³¹Al in the d5/2–s1/2–d3/2 shell model with a contact force

³¹Al is modelled as five protons and ten neutrons outside an inert ¹⁶O core, in the finite basis of the orbits 0d5/2, 1s1/2 and 0d3/2 at ε = 0, 0.9 and 5.1 MeV. They interact only through the contact force −C b³ δ(r₁ − r₂), for oscillator orbitals of length b, with C = 40 MeV for pairs of isospin 0 and 50 MeV for isospin 1. Bound the ground-state energy E, the lowest of 6,457 levels.

Bounds are rounded outwards (lower ones down, upper ones up). Gaps come from the printed numbers, and each set of other percentages is rounded to sum to 100%, counting any unlisted rest.

Diagonal elements of the interaction V, in MeV:
d5/2–d5/2, J = 0…5: −2.50, −1.09, −0.57, −0.61, −0.24, −0.95
d5/2–s1/2, J = 2, 3: −0.32, −0.79 (T = 0) and −0.60, 0 (T = 1)
d5/2–d3/2, J = 1…4: −2.40, −0.95, −0.50, −0.95 (T = 0) and 0, −0.29, 0, −0.95 (T = 1)
s1/2–s1/2, J = 0, 1: −2.03, −1.63
s1/2–d3/2, J = 1, 2: −0.79, −0.48 (T = 0) and 0, −0.40 (T = 1)
d3/2–d3/2, J = 0…3: −1.67, −0.80, −0.33, −0.80
Between J = 0 pairs in d5/2, s1/2, d3/2, V ≈ [−2.50, −0.86, −2.04; −0.86, −2.03, −0.70; −2.04, −0.70, −1.67].

Average over all determinants of protons (d5/2)⁵, neutrons (d5/2)⁶ (s1/2)² (d3/2)². Pair counts times means of the unrounded V, isospin 0 then 1, are 17.5·(−0.857) + 37.5·(−0.500) for d5/2–d5/2, 5·(−0.595) + 17·(−0.248) for d5/2–s1/2, 5·(−1.000) + 17·(−0.417) for d5/2–d3/2, 1·(−2.034) for s1/2–s1/2, 4·(−0.248) for s1/2–d3/2 and 1·(−0.556) for d3/2–d3/2. With Σε = 12, this centroid gives E ≤ −44.60.

H is the sum over 105 pairs of V + (ε₁ + ε₂)/14, whose lowest eigenvalues, with their (J, T), are at least −4.396 (0, 1), −3.456 (1, 0), −1.619 (2, 1) and −1.419 (0, 1). So E ≥ 105·(−4.396) ≥ −461.58. By Sasaki's bound one pair state holds at most (15 − 1)/2 = 7 pairs, so filling the multiplets gives E ≥ 21·(−4.396) + 21·(−3.456) + 63·(−1.619) ≥ −266.89.

Minimizing ⟨H⟩ over two-body density matrices that obey necessary conditions gives a lower bound. Coupled to good angular momentum, the matrix has 63 entries, with ⟨T²⟩ ≥ 35/4. D, Q and G require ⟨O†O⟩ ≥ 0 for O = aa, a†a† and a†a, and T1 and T2 require ⟨O†O + OO†⟩ ≥ 0 for a†a†a† and a†a†a, in blocks labelled by the rank and isospin of O. Where a row's optimum clearly violates a block not yet imposed, one is named. The last row gives up isospin averaging, to fix exactly Z = 5 valence protons.
conditions | blocks, largest size | E ≥ | gap | violated eigenvalue | time
D | 10, 5 | −461.55 | 10429% | G(1, 0): −9.1 | 20 ms
DQ | 20, 5 | −179.61 | 3309% | G(1, 0): −3.5 | 40 ms
DG | 22, 8 | −58.31 | 246% | Q(3, 0): −0.17 | 60 ms
DQG | 32, 8 | −55.41 | 173% | T2(5/2, 1/2): −0.15 | 70 ms
+T1 | 45, 22 | −54.64 | 154% | T2(3/2, 1/2): −0.089 | 0.1 s
+T2 | 60, 66 | −52.80 | 107% | – | 0.8 s
+sharp Z | 64, 130 | −50.60 | 52% | – | 16 s
From above, Hartree–Fock (0.4 s) gives −45.99 and diagonalization (6,457 states, 0.9 s) gives −48.56. So −50.60 ≤ E ≤ −48.56 MeV, with the lower bound from the +sharp Z row, whose own certificate isn't printed. Gaps to that upper bound are shares of 3.96 MeV, the trial state's gain below the centroid.

In the trial state, the DQG certificate's squares make up its gap of 6.85 MeV (G 67%, Q 31%, D 2%). Of its 12 G blocks, these matter most. Listed, from unrounded values, are the lowest eigenvalue at the DQ optimum, the MeV lost if the block is dropped, its squares' value in the trial state, and the main transitions in its leading square.
block | eigenvalue | loss | value | transitions
(1, 0) | −3.50 | 16 | 1.05 | 55% d3/2→d5/2, 25% d5/2→d5/2, 12% s1/2→s1/2
(3, 0) | −3.50 | 4.5 | 0.59 | 75% d3/2→d5/2, 19% d3/2→d3/2
(2, 0) | −2.76 | 3.1 | 1.59 | 40% d3/2→s1/2, 26% d3/2→d5/2, 16% d3/2→d3/2
(1, 1) | −0.83 | 0.64 | 1.27 | 63% d3/2→d5/2, 12% d5/2→d5/2, 9% d5/2→d3/2
(4, 0) | −2.76 | 0.060 | 0.07 | 81% d3/2→d5/2, 17% d5/2→d3/2

The orbits' occupations (uncertified), and the number of pairs in the fullest J = 0 isotriplet, with I the total spin:
optimum | d5/2 | s1/2 | d3/2 | pairs | ⟨I²⟩
DQ | 8.25 | 2.75 | 4.00 | 36.63 | −341.3
DQG | 9.81 | 2.75 | 2.44 | 3.12 | 0.0
+T1 | 9.46 | 3.05 | 2.49 | 3.18 | 0.03
+T2 | 9.94 | 2.89 | 2.17 | 3.04 | 0.9
Hartree–Fock | 9.59 | 3.32 | 2.08 | 2.17 | 12.7
diagonalization | 9.74 | 2.94 | 2.32 | 2.89 | 0.8

Neighbouring nuclei, with the same H, have these two lower bounds and upper bound:
nucleus | DQG | +T2, proton number fixed exactly | E ≤
²⁹Al | −50.67 | −47.09 | −44.90
³⁰Al | −53.55 | −48.94 | −45.73
³¹Al | −55.41 | −50.60 | −48.56
³²Al | −55.07 | −50.61 | −49.03
Removing a neutron from ³¹Al changes E by −0.38 to 4.87 MeV. E(³⁰Al) + E(³²Al) − 2E(³¹Al) is between −2.43 and 6.44, which leaves its sign open.